Quantum free energy of scalar vibrations on a two-dimensional net with coordination 2, 3 and 4 at T = 1/10

The infinite net has sites A, B, C and D in each cell (r₁,r₂). The bonds are A–B(−1,0), A–D, A–D(0,−1), B–C, B–D, C–D and their translates, where a bare letter means cell 0. Each site has one displacement u, with mass 1 on A, C, D and 2 on B. Bonds have energy ½κ(u − u′)², with κ = 1 on every bond. With ħ and Boltzmann's constant 1, bound W, the excess of the quantum over the classical free energy per mode.

Bounds are rounded outwards (lower ones down, upper ones up), and the gaps between them come from the printed numbers.

W is the mean of g = T ln(sinh y/y), y = 5√x, over the eigenvalues x = ω² of D, the matrix of force constants with each row divided by the mass of its site. As a sum of T ln(1 + x/ν²) over Matsubara frequencies ν, g(x) has derivatives of alternating sign. The absolute entries of D map the site weights (2, 1, 1, 3) to (13, 9/2, 6, 18), at most 13/2 times as much, so x ≤ 13/2.

Site A has one spring to mass 2 and two springs to mass 1, so Dᵢᵢ = 3 and (D²)ᵢᵢ = 3² + 1/2 + 2×1 = 23/2.
Site B has three springs to mass 1, so Dᵢᵢ = 3/2 and (D²)ᵢᵢ = (3/2)² + 3×1/2 = 15/4.
Site C has one spring to mass 2 and one spring to mass 1, so Dᵢᵢ = 2 and (D²)ᵢᵢ = 2² + 1/2 + 1 = 11/2.
Site D has one spring to mass 2 and three springs to mass 1, so Dᵢᵢ = 4 and (D²)ᵢᵢ = 4² + 1/2 + 3×1 = 39/2.

For k = 0, 1, …, the moments mₖ = ⟨xᵏ⟩ begin 1, 21/8, 161/16, 1437/32, 13969/64, 142821/128, 1504745/256, 16149245/512. The means of (13/2 − x)xᵏ begin 31/8, 7, 41/2, 589/8, 4847/16, 43991/32.

A Gauss, Radau or Lobatto rule replaces the spectrum by a few weighted nodes with the same moments up to order K, fixing none, one or both ends of x's range as nodes. The others are the roots of a polynomial that is orthogonal under the weight which vanishes at those ends. The rule integrates a Hermite interpolant of g, whose remainder has one sign, so rules with a node at 0 give lower bounds and the others upper bounds.
K = 1: Lobatto gives (31/52) g(0) + (21/52) g(13/2), so W ≥ 0.384.
   Gauss gives g(21/8), so W ≤ 0.532.
K = 2: Radau gives (29/92) g(0) + (63/92) g(23/6), so W ≥ 0.466.
   Radau gives (961/1164) g(56/31) + (203/1164) g(13/2) ≈ 0.3403 + 0.1658, so W ≤ 0.507.
K = 3: Lobatto gives (487/2132) g(0) + (686/1025) g(41/14) + (133/1300) g(13/2) ≈ 0 + 0.3826 + 0.0973, so W ≥ 0.479.
   Gauss, from the roots of 406x² − 2367x + 2128, gives 0.5804 g(1.111) + 0.4196 g(4.719) ≈ 0.169 + 0.327, so W ≤ 0.496.
K = 4: Radau, from the roots of 2128x² − 15498x + 23005, gives 0.1624 g(0) + 0.554618 g(2.07635) + 0.282993 g(5.20654) ≈ 0 + 0.25162 + 0.23436, so W ≥ 0.4859.
   Radau, from the roots of 1948x² − 9075x + 6088, gives 0.4581 g(0.8126) + 0.478372 g(3.84603) + 0.06353 g(13/2) ≈ 0.10574 + 0.32671 + 0.06041, so W ≤ 0.4929.
K = 5: Lobatto, from the roots of 6088x² − 39120x + 50533, gives 0.1424 g(0) + 0.49799 g(1.7909) + 0.32393 g(4.6349) + 0.03566 g(13/2) ≈ 0 + 0.2040 + 0.2493 + 0.0339, so W ≥ 0.4872.
   Gauss, from the roots of 9962x³ − 85163x² + 181217x − 66098, gives 0.3011 g(0.4581) + 0.47343 g(2.674) + 0.22542 g(5.417) ≈ 0.0443 + 0.2548 + 0.1914, so W ≤ 0.4905.
K = 6: Radau, from the roots of 66098x³ − 631719x² + 1687865x − 1159212, gives 0.10095 g(0) + 0.302680 g(1.06202) + 0.39103 g(3.0112) + 0.205335 g(5.48411) ≈ 0 + 0.08536 + 0.22768 + 0.17568, so W ≥ 0.4887.
   Radau, from the roots of 249490x³ − 2010791x² + 3969865x − 1273946, gives 0.27454 g(0.3967) + 0.46782 g(2.4869) + 0.24317 g(5.1761) + 0.014465 g(13/2) ≈ 0.03588 + 0.23984 + 0.20064 + 0.01375, so W ≤ 0.4902.

Gaps are relative to the last row's midpoint, W ≈ 0.490, and some odd K are skipped.
K | W ≥ | W ≤ | gap/W
6 | 0.4887 | 0.4902 | 0.31%
7 | 0.48917 | 0.48990 | 0.15%
8 | 0.48951 | 0.48983 | 0.065%
10 | 0.489661 | 0.489745 | 0.017%
12 | 0.489681 | 0.489707 | 0.0053%
14 | 0.4896904 | 0.4896977 | 0.0015%
16 | 0.4896934 | 0.4896956 | 0.00045%
18 | 0.48969432 | 0.48969498 | 0.00013%
19 | 0.48969440 | 0.48969477 | 7.6×10⁻⁵%
These rules and 20 exact moments took 0.2 s. The Wigner–Kirkwood series begins with about 1.0938 − 3.4939 + 24.750 − 225.56 ≈ −203.2, with growing terms. At K = 8, knowing only x ≤ 13 gives W ≤ 0.48987, and having no ceiling W ≤ 0.48990, which multiply the gap by 1.1 and 1.2.

The derivatives of √x and ln x alternate too, so the K = 19 rules put the zero-point energy per mode at 0.74770 ≤ ⟨ω⟩/2 ≤ 0.74832. For the classical free energy T⟨ln(ω/T)⟩ they give only the upper bound 0.2583, since the lower rule has a node at ω = 0.